Magnetization steps of spins 1/2 on a polyhedron of 15 quadrilaterals

All 17 sites have spin s = 1/2. H = Σ J Sᵢ·Sⱼ over 30 bonds:
J = 1 on the path 1–2–…–13, 1–6, 1–15, 2–5, 2–14, 3–12, 4–7, 4–13, 6–9, 6–17, 8–11, 8–13, 10–16, 10–17, 12–14, 12–16, 14–15, 15–16, 15–17
Bound the lowest energy E(S) of each total spin. With M the total Sᶻ, which M are provably the ground state's in H − hM?

Bounds on E(S) are rounded outwards (lower ones down, upper ones up), and the largest ε is rounded up. Gaps, steps and percentages come from the printed numbers.

The polarized state has E(17/2) = 30×0.25 = 7.5. A magnon Σ uᵢS⁻ᵢ lowers this by ε if εuᵢ = Σⱼ J sⱼ(uᵢ − uⱼ). Here Σⱼ J sⱼ is 1.5 on {1,3,5,7,9,11,13,14,16,17}, 2 on {2,4,8,10,15} and 2.5 on {6,12}, which leads to ε(ε − 3/2)⁴(ε² − 4ε + 5/2)(ε² − 6ε + 17/2)(ε⁴ − 7ε³ + (67/4)ε² − (63/4)ε + 19/4)² = 0. The largest ε is the top root of ε² − 6ε + 17/2, just under 3.7072. Magnons are bosons whose hard cores and SᶻSᶻ repulsion (J > 0) only raise the energy, so E(17/2 − k) ≥ 7.5 − 3.7072k, and ε is the saturation field.

For S = 7/2, split H − 2.5M into solvable pieces and their symmetry images, whose minima add up to a lower bound. S(A) sums the spins on the sites A, and a ⊗ b → c gives the sizes of two spins and of their sum. M′ is a piece's own M:
  0.5 S₂·S(1,5) − 0.75M′ is least at 1/2 ⊗ 1 → 1/2: 0.5×(−1) − 0.75×(1/2) = −0.875 [10 images]
  0.5 S(1,5)·S(2,6) − 0.5M′ is least at 1 ⊗ 1 → 0: 0.5×(−2) − 0.5×0 = −1 [10 images]
Bonds in several pieces get their full J: 2×0.5 = 1 on 1–2, 1–6 (and bonds equivalent by symmetry). The pieces' fields total 2×0.75 + 2×0.5 = 2.5 on 1…5, 7…11, 13…17; 5×0.5 = 2.5 on 6, 12. The sum is −10×0.875 − 10×1 = −18.75, so at M = S, E(S) ≥ −18.75 + 2.5S.

A moment bound minimizes ⟨H⟩ requiring only ⟨O†O⟩ ≥ 0 for spin polynomials O of a given degree (at degree 3, scalars and vectors on connected sites), and that S² acts as S(S+1) in the moments used. From degree 2 it also uses two facts about a sector's lowest state: ⟨[H, Sᵢ·Sⱼ×Sₖ]⟩ = 0, and ⟨[O, [H, O]]⟩ ≥ 0 for O = Σ c Sᵢ·Sⱼ. At S = 7/2 the sizes are 14 (<0.1 s), 428 (0.7 s) and 1835 (6 s) moments. Certified bounds on E(S), with the pieces retuned for each S:
S | multiplets | magnons ≥ | pieces ≥ | degree 1 ≥ | degree 2 ≥ | degree 3 ≥ | trial ≤
15/2 | 16 | 3.792 | 3.750 | −10.419 | 3.792 | 3.792 | 3.793
13/2 | 119 | 0.085 | 0.000 | −13.606 | 0.277 | 0.337 | 0.357
11/2 | 544 | −3.622 | −3.750 | −16.363 | −2.820 | −2.707 | −2.650
9/2 | 1700 | −7.329 | −7.500 | −18.693 | −5.478 | −5.354 | −5.268
7/2 | 3808 | −11.036 | −10.000 | −20.598 | −7.655 | −7.551 | −7.451
5/2 | 6188 | −14.744 | −11.000 | −22.078 | −9.349 | −9.273 | −9.171
3/2 | 7072 | −18.451 | −11.000 | −21.270 | −10.508 | −10.460 | −10.440
1/2 | 4862 | −22.158 | −11.000 | −19.283 | −9.692 | −9.540 | −9.341

Relative to the spectrum's width, about 7.5 + 10.44 = 17.94, the worst gaps to the trial energies are 71% for magnons (at S = 1/2), 14% for pieces (at S = 7/2), 79% for degree 1 (at S = 15/2), 2.0% for degree 2 (at S = 1/2) and 1.1% for degree 3 (at S = 1/2).

M = S is lowest wherever its trial energy − hS is below the lower bound − hS′ of every other spin S′. That proves these steps below saturation:
  M = 3/2 between h = 0 and −9.273 + 10.44 = 1.167
  M = 5/2 between h = −9.171 + 10.46 = 1.289 and −7.551 + 9.171 = 1.62
  M = 7/2 between h = −7.451 + 9.273 = 1.822 and −5.354 + 7.451 = 2.097
  M = 9/2 between h = −5.268 + 7.551 = 2.283 and −2.707 + 5.268 = 2.561
  M = 11/2 between h = −2.65 + 5.354 = 2.704 and 0.337 + 2.65 = 2.987
  M = 13/2 between h = 0.357 + 2.707 = 3.064 and 3.792 − 0.357 = 3.435
  M = 15/2 between h = 3.793 − 0.337 = 3.456 and 7.5 − 3.793 = 3.707
The widest of these, at 3/17 of the full M, spans 31% of the saturation field. With the upper and lower bounds swapped, the same test shows that S = 1/2 is never lowest at any h ≥ 0. The graph is bipartite, so Lieb–Mattis gives S = 3/2 at h = 0 without any numerics.